A particle in a polyomino of 16 squares with one partition

· A · · · ·
B C D E F G
H I J K L ·
M N O P · ·

A to P are unit squares. A wall of zero thickness stands between C and I. Bound the lowest eigenvalue λ of the continuum −∇² in the lettered region, with ψ = 0 on its walls. Which shared edges matter most to the lower bound?

Bounds are rounded outwards (lower ones down, upper ones up). Gaps and losses come from the printed bounds.

Enlarging the region lowers λ, so the enclosing 6×4 box gives λ ≥ π²(1/36 + 1/16) ≥ 0.8910. Rounding it into a disc of the same area 16 also lowers it (Faber–Krahn), so λ ≥ 2.4048²π/16 ≥ 1.135. Along a wall-to-wall chord of length ℓ, the kinetic energy is at least π²/ℓ² per unit probability. Summed over the axis-parallel chords through a point, 1/ℓ² is 1/36 + 1/9 = 5/36 in B, D and E; 1/25 + 1/9 = 34/225 in H, J and K; 1/16 + 1/9 = 25/144 in M, O and P; 1/36 + 1/4 = 5/18 in C and F; 1/25 + 1/4 = 29/100 in I and L; 1/16 + 1/4 = 5/16 in N; and no less in A and G. So λ ≥ 5π²/36 ≥ 1.370.

The inscribed 4×2 rectangle HIJKMNOP gives λ ≤ 5π²/16 ≤ 3.085. A better trial state mixes the normalized ground states of three rectangles, each extended by zero: u₁ on HIJKMNOP (4×2, level 3.085), u₂ on DEFJKL (3×2, level 3.565) and u₃ on DEJKOP (2×3, level 3.565). Where they overlap, (∫uᵢuⱼ, ∫∇uᵢ·∇uⱼ) is (0.140, −0.385) for u₁u₂; (0.486, 0.834) for u₁u₃; (0.656, 1.44) for u₂u₃. These are rounded to the safe side, and ψ = 10u₁ + 7u₂ + 4u₃ has ∫ψ² ≥ 260.216 and ∫|∇ψ|² ≤ 633.685, so λ ≤ 2.436.

Hersch's method gives each shared edge its own number p, and adds p∫ψ² over that edge to the energy on one side and −p∫ψ² on the other, which changes nothing in total. Each square then separates into intervals with these Robin coefficients at their ends (∞ at walls), and λ is at least the lowest square's level. The table gives each interval's two coefficients and its ground state, with rounded constants and coordinates measured within the square, and adds up the exact levels, each rounded down.

square | x ends: ground state | y ends: ground state | level ≥
A | (∞, ∞): sin(πx) | (−2.83, ∞): sinh(2.81(1−y)) | 9.869 − 7.894 = 1.975
B | (∞, 0.27): sin(1.73x) | (−1.31, ∞): sinh(0.995(1−y)) | 2.978 − 0.990 = 1.988
C | (−0.27, −1.89): cosh(1.99x − 0.14) | (∞, 2.83): sin(2.43y) | −3.945 + 5.913 = 1.968
D | (1.89, 0.02): sin(1.07x + 0.52) | (−0.71, ∞): sin(0.906(1−y)) | 1.151 + 0.821 = 1.972
E | (−0.02, 0.75): cos(0.755x + 0.026) | (−0.48, ∞): sin(1.19(1−y)) | 0.570 + 1.407 = 1.977
F | (−0.75, 2.83): sinh(0.158(1−x) + 0.056) | (−0.22, ∞): sin(1.42(1−y)) | −0.026 + 2.007 = 1.981
G | (−2.83, ∞): sinh(2.81(1−x)) | (∞, ∞): sin(πy) | −7.894 + 9.869 = 1.975
H | (∞, −0.62): sin(1.03x) | (0.02, 1.31): cos(0.959y − 0.021) | 1.057 + 0.920 = 1.977
I | (0.62, −1): cosh(1.06x + 0.67) | (0.35, ∞): sin(1.77(1−y)) | −1.134 + 3.120 = 1.986
J | (1, 0.14): cos(0.954x − 0.81) | (0.47, 0.71): cos(1.03y − 0.43) | 0.910 + 1.062 = 1.972
K | (−0.14, 1.28): sin(0.829(1−x) + 0.57) | (1.02, 0.48): cos(1.13y − 0.73) | 0.686 + 1.284 = 1.970
L | (−1.28, ∞): sinh(0.943(1−x)) | (∞, 0.22): sin(1.70y) | −0.889 + 2.888 = 1.999
M | (∞, −1.14): sinh(0.657x) | (∞, −0.02): sin(1.56y) | −0.432 + 2.427 = 1.995
N | (1.14, −0.38): sin(0.510x + 0.42) | (∞, −0.35): sin(1.31y) | 0.259 + 1.715 = 1.974
O | (0.38, 0.2): cos(0.739x − 0.47) | (∞, −0.47): sin(1.20y) | 0.546 + 1.431 = 1.977
P | (−0.2, ∞): sin(1.43(1−x)) | (∞, −1.02): sinh(0.245y) | 2.050 − 0.061 = 1.989

Hence λ ≥ 1.968, set by C. Subdividing tightens this. Each row below uses the optimal p on its grid for the lower bound, and Rayleigh–Ritz with piecewise biquadratic functions for the upper one. Graded parts grow as 1:3:5:… from both ends.

parts per side | numbers p | functions | lower | upper | gap/upper | time
1 | 21 | 42 | 1.976 | 2.220 | 11% | 8 ms
2 equal | 106 | 212 | 2.055 | 2.189 | 6.1% | 20 ms
4 equal | 468 | 936 | 2.106 | 2.175 | 3.2% | 50 ms
8 equal | 1960 | 3920 | 2.134 | 2.169 | 1.6% | 0.3 s
8 graded | 1960 | 3920 | 2.147 | 2.164 | 0.79% | 0.2 s
16 graded | 8016 | 16032 | 2.1576 | 2.1626 | 0.23% | 1.0 s

The certificate's 1.968 closes 75% of the gap between the chords' 1.370 and the upper bound 2.1626.

The undivided squares give 1.976 with optimal p. Here one edge at a time is held at p = 0, a plain Neumann cut, and the others are re-optimized.

edge | size of its best p | λ ≥ | loss
I–J | 1.00 | 1.767 | 0.209
K–L | 1.29 | 1.782 | 0.194
K–P | 1.02 | 1.792 | 0.184
D–J | 0.71 | 1.824 | 0.152
C–D | 1.89 | 1.870 | 0.106
J–O | 0.47 | 1.897 | 0.079
E–K | 0.48 | 1.905 | 0.071
A–C | 2.83 | 1.926 | 0.050
E–F | 0.75 | 1.941 | 0.035
M–N | 1.14 | 1.943 | 0.033
F–G | 2.83 | 1.946 | 0.030
I–N | 0.35 | 1.955 | 0.021
N–O | 0.38 | 1.961 | 0.015
H–I | 0.62 | 1.962 | 0.014

No other edge costs more than the last row. The largest p, 2.83 at A–C (tied with one other), isn't the most needed: its two squares hold 0.2% of the best trial state, and those of I–J hold 34%.